Closed-form bounds for a 16-site piece of the square lattice in the Hubbard model

The sites, with one orbital each, lie on a square grid:

     1   2
 3   4   5   6   7
 8   9  10  11  12
13  14  15
        16

The 22 nearest-neighbour bonds are 1–2, 3–4–5–6–7, 8–9–10–11–12, 13–14–15–16, 1–4, 2–5, 3–8, 4–9, 5–10, 6–11, 7–12, 8–13, 9–14 and 10–15. The Hamiltonian is H = −t Σ hᵢⱼ + U Σ nᵢ↑nᵢ↓, where hᵢⱼ = Σσ (c†ᵢσ cⱼσ + h.c.) hops along a bond. Here t = 1 and U = 6, so energies are in units of t.

We bracket E₀, the lowest energy of this finite lattice model with 16 electrons, from the bond graph and its spectrum. Working figures are rounded, while bounds come from interval arithmetic.

Bounds are rounded outwards (lower ones down, upper ones up), and working figures to the nearest. Gaps and percentages come from the printed bounds.

The graph is bipartite, with the eight sites 1, 3, 5, 7, 9, 11, 13 and 15 on one sublattice and eight on the other, so by Lieb's theorem the ground state has spin 0. Its adjacency matrix A has no zero eigenvalues, and the eigenvalues are ±x, where y = x² solves y⁸ − 22y⁷ + 172y⁶ − 609y⁵ + 1010y⁴ − 745y³ + 240y² − 30y + 1 = 0. So x = 3.1267, 2.2422, 1.9228, 1.4838, 0.8129, 0.6339, 0.4289 and 0.2263. Dropping the repulsion gives E₀ ≥ −2Σx ≥ −21.755.

Langer and Mattis's bound splits H − 24 by spin, into two copies of Tσ + 1.5Σsᵢ(nᵢσ − ½), where Tσ is one spin's hopping and sᵢ = 2nᵢ,−σ − 1 = ±1 is conserved. With s the diagonal matrix of those signs, each is at least −½tr√(A² + 2.25 − 1.5(As + sA)). Changing sign on one sublattice reverses only the last term, so by concavity it can be dropped:
E₀ ≥ 24 − tr√(A² + 2.25) ≈ 24 − 2(3.4679 + 2.6977 + 2.4387 + 2.1099 + 1.7061 + 1.6284 + 1.5601 + 1.5170) = −10.2516, and the certified bound is E₀ ≥ −10.252.

Counting closed walks avoids the eigenvalues. From tr A² = 44, Jensen's inequality gives E₀ ≥ 24 − 16√(11/4 + 2.25) ≥ −11.778. The graph has 22 bonds, 45 two-bond paths, 95 three-bond paths, 21 three-armed stars, seven 4-cycles, 35 tailed 4-cycles and seven 6-cycles, so tr A⁴ = 2×22 + 4×45 + 8×7 = 280 and tr A⁶ = 2×22 + 12×45 + 6×95 + 12×21 + 48×7 + 12×35 + 12×7 = 2246. The Gauss rule with these moments of y = x² has nodes at the roots of 106y² − 984y + 851, 0.9652 and 8.3178, with weights 12.1161 and 3.8839. It can only overestimate √(y + 2.25), whose fourth derivative is negative, so E₀ ≥ −10.352, which recovers 93% of the 1.526 that Jensen lost.

For upper bounds, let the two spins fill the negative levels of −A with opposite staggered potentials ±Δ. At Δ = 2.6, with ω = √(x² + Δ²), each eigenvalue ±x contributes −x²/ω to the hopping energy and Δ/ω to the total staggered moment.

x | eigenvalues | ω | x²/ω | Δ/ω
3.1267 | 2 | 4.0665 | 2.4041 | 0.6394
2.2422 | 2 | 3.4333 | 1.4643 | 0.7573
1.9228 | 2 | 3.2338 | 1.1433 | 0.8040
1.4838 | 2 | 2.9936 | 0.7355 | 0.8685
0.8129 | 2 | 2.7241 | 0.2426 | 0.9544
0.6339 | 2 | 2.6762 | 0.1501 | 0.9715
0.4289 | 2 | 2.6351 | 0.0698 | 0.9867
0.2263 | 2 | 2.6098 | 0.0196 | 0.9962

The hopping energy is −12.4586, and the moment per site is m = 0.87225. Each site's double occupancy is (1 − mᵢ²)/4, and uneven moments only lower the total, so this spin-density wave's repulsion is at most 24(1 − m²) ≈ 5.7403, and E₀ ≤ −6.718. A self-consistent unrestricted determinant reaches −6.746, with |n↑ − n↓| = 0.95 (16), 0.90 (1, 2, 3, 7, 12, 13), 0.86 (6, 8, 11, 14), 0.85 (15), 0.83 (9) and 0.82 (4, 5, 10) on the sites in brackets.

A product of singlets puts the two-electron ground state on 1–2, 3–4, 5–10, 6–11, 7–12, 8–13, 9–14 and 15–16 (3 − √13 = −0.6056 each). The other 14 bonds average to zero, so E₀ ≤ −4.844.

With the unrestricted determinant, −10.252 ≤ E₀ ≤ −6.746, a gap of 52% of that state's binding energy from separate sites. The ground state is also a trial state at any other U′, with energy E₀ + (U′ − 6)D, where D = Σ⟨nᵢ↑nᵢ↓⟩. Langer and Mattis's bound is −17.103 at U′ = 1.5 and −4.157 at U′ = 20, so (−4.157 + 6.746)/14 ≤ D ≤ (−6.746 + 17.103)/4.5. The mean double occupancy D/16 therefore lies between 0.011 and 0.144.